Twelve impenetrable particles of unequal masses

Point particles of masses 2, 3, 3, 3, 2, 2, 3, 6, 3, 3, 2 and 3 keep that order in a hard box of length 1. H = −Σ(1/mᵢ)∂ᵢ², and ψ vanishes at every contact, so this is a billiard in a 12-simplex. Bound its ground energy E, in units of π².

Bounds are rounded outwards (lower ones down, upper ones up). Percentages come from the printed bounds.

Equal masses m are free fermions with E = 650/m, and adding mass lowers E, so 325/3 ≤ E ≤ 325.

Let s₀, …, s₁₂ be the gaps. Their product φ is positive, and its local energy Hφ/φ, whose minimum is a lower bound (Barta), is 1/(s₀s₁) + 2/(3s₁s₂) + 2/(3s₂s₃) + 2/(3s₃s₄) + 1/(s₄s₅) + 1/(s₅s₆) + 2/(3s₆s₇) + 1/(3s₇s₈) + 2/(3s₈s₉) + 2/(3s₉s₁₀) + 1/(s₁₀s₁₁) + 2/(3s₁₁s₁₂). Apply AM–GM with the weights (8, 4, 5, 5, 6, 6, 5, 3, 6, 5, 6, 7)/66. The resulting monomial is least at s = (8, 12, 9, 10, 11, 12, 11, 8, 9, 11, 11, 13, 7)/132, so π²E ≥ 8×66³/(7⁷·8¹⁶·9¹⁸·10¹⁰·11⁴⁴·12⁴⁶·13¹³·15²⁰·16⁸·18⁹·21⁷)^(1/66), or E ≥ 147.0.

Dropping the kinetic energy of every (k + 1)-th particle turns it into a wall that may stand anywhere. A block between walls costs e/length², and by Hölder the blocks together cost at least (Σ∛e)³. Unequal blocks are triangles and tetrahedra, certified by finite elements. Their e and all cube roots are rounded down.

k | frozen particles | blocks' masses and e | cost
1 | 1, 3, 5, 7, 9, 11 | (3) 1/3; (3) 1/3; (2) 1/2; (6) 1/6; (3) 1/3; (3) 1/3 | (0.693 + 0.693 + 0.793 + 0.550 + 0.693 + 0.693)³ ≥ 69.68
1 | 2, 4, 6, 8, 10, 12 | (2) 1/2; (3) 1/3; (2) 1/2; (3) 1/3; (3) 1/3; (2) 1/2 | (0.793 + 0.693 + 0.793 + 0.693 + 0.693 + 0.793)³ ≥ 88.59
2 | 1, 4, 7, 10 | (3, 3) 5/3; (2, 2) 5/2; (6, 3) 1.214; (2, 3) 2.062 | (1.185 + 1.357 + 1.066 + 1.272)³ ≥ 116.2
2 | 2, 5, 8, 11 | (2) 1/2; (3, 3) 5/3; (2, 3) 2.062; (3, 3) 5/3; (3) 1/3 | (0.793 + 1.185 + 1.272 + 1.185 + 0.693)³ ≥ 134.8
2 | 3, 6, 9, 12 | (2, 3) 2.062; (3, 2) 2.062; (3, 6) 1.214; (3, 2) 2.062 | (1.272 + 1.272 + 1.066 + 1.272)³ ≥ 116.3
3 | 1, 5, 9 | (3, 3, 3) 14/3; (2, 3, 6) 4.415; (3, 2, 3) 5.325 | (1.671 + 1.640 + 1.746)³ ≥ 129.3
3 | 2, 6, 10 | (2) 1/2; (3, 3, 2) 5.427; (3, 6, 3) 3.907; (2, 3) 2.062 | (0.793 + 1.757 + 1.575 + 1.272)³ ≥ 157.2
3 | 3, 7, 11 | (2, 3) 2.062; (3, 2, 2) 6.125; (6, 3, 3) 3.752; (3) 1/3 | (1.272 + 1.829 + 1.553 + 0.693)³ ≥ 152.8
3 | 4, 8, 12 | (2, 3, 3) 5.427; (2, 2, 3) 6.125; (3, 3, 2) 5.427 | (1.757 + 1.829 + 1.757)³ ≥ 152.5

Each particle moves in k of its k + 1 rows, so E ≥ 69.68 + 88.59 ≥ 158.2, E ≥ (116.2 + 134.8 + 116.3)/2 ≥ 183.6 and E ≥ (129.3 + 157.2 + 152.8 + 152.5)/3 ≥ 197.2. From above, try Πsᵃ, with a power a for each gap.

gap | adjacent Σ1/m | a | Σ(1/m)/(2a − 1) | mean s
s₀ | 1/2 | 5/4 | 1/3 | 3.5/50.5 = 0.069
s₁ | 1/2 + 1/3 = 5/6 | 3/2 | 5/12 | 4/50.5 = 0.079
s₂ | 1/3 + 1/3 = 2/3 | 3/2 | 1/3 | 4/50.5 = 0.079
s₃ | 1/3 + 1/3 = 2/3 | 3/2 | 1/3 | 4/50.5 = 0.079
s₄ | 1/3 + 1/2 = 5/6 | 3/2 | 5/12 | 4/50.5 = 0.079
s₅ | 1/2 + 1/2 = 1 | 7/4 | 2/5 | 4.5/50.5 = 0.089
s₆ | 1/2 + 1/3 = 5/6 | 3/2 | 5/12 | 4/50.5 = 0.079
s₇ | 1/3 + 1/6 = 1/2 | 5/4 | 1/3 | 3.5/50.5 = 0.069
s₈ | 1/6 + 1/3 = 1/2 | 5/4 | 1/3 | 3.5/50.5 = 0.069
s₉ | 1/3 + 1/3 = 2/3 | 3/2 | 1/3 | 4/50.5 = 0.079
s₁₀ | 1/3 + 1/2 = 5/6 | 3/2 | 5/12 | 4/50.5 = 0.079
s₁₁ | 1/2 + 1/3 = 5/6 | 3/2 | 5/12 | 4/50.5 = 0.079
s₁₂ | 1/3 | 5/4 | 2/9 | 3.5/50.5 = 0.069

With Σ(2a + 1) = 50.5 and the fourth column's sum, Dirichlet's integral gives π²E ≤ 49.5×48.5×(847/180)/4. A polynomial factor improves on it:

degree | terms | E ≤ | excess over 197.2 | time
0 | 1 | 286.2 | 45% | 10 ms
1 | 13 | 284.3 | 44% | 20 ms
2 | 91 | 263.4 | 34% | 30 ms
3 | 455 | 258.6 | 31% | 0.7 s

So 197.2 ≤ E ≤ 258.6, where the lower bound is that of k = 3. The last trial state has the mean gaps (0.069, 0.082, 0.077, 0.077, 0.082, 0.089, 0.082, 0.070, 0.070, 0.077, 0.082, 0.082, 0.061).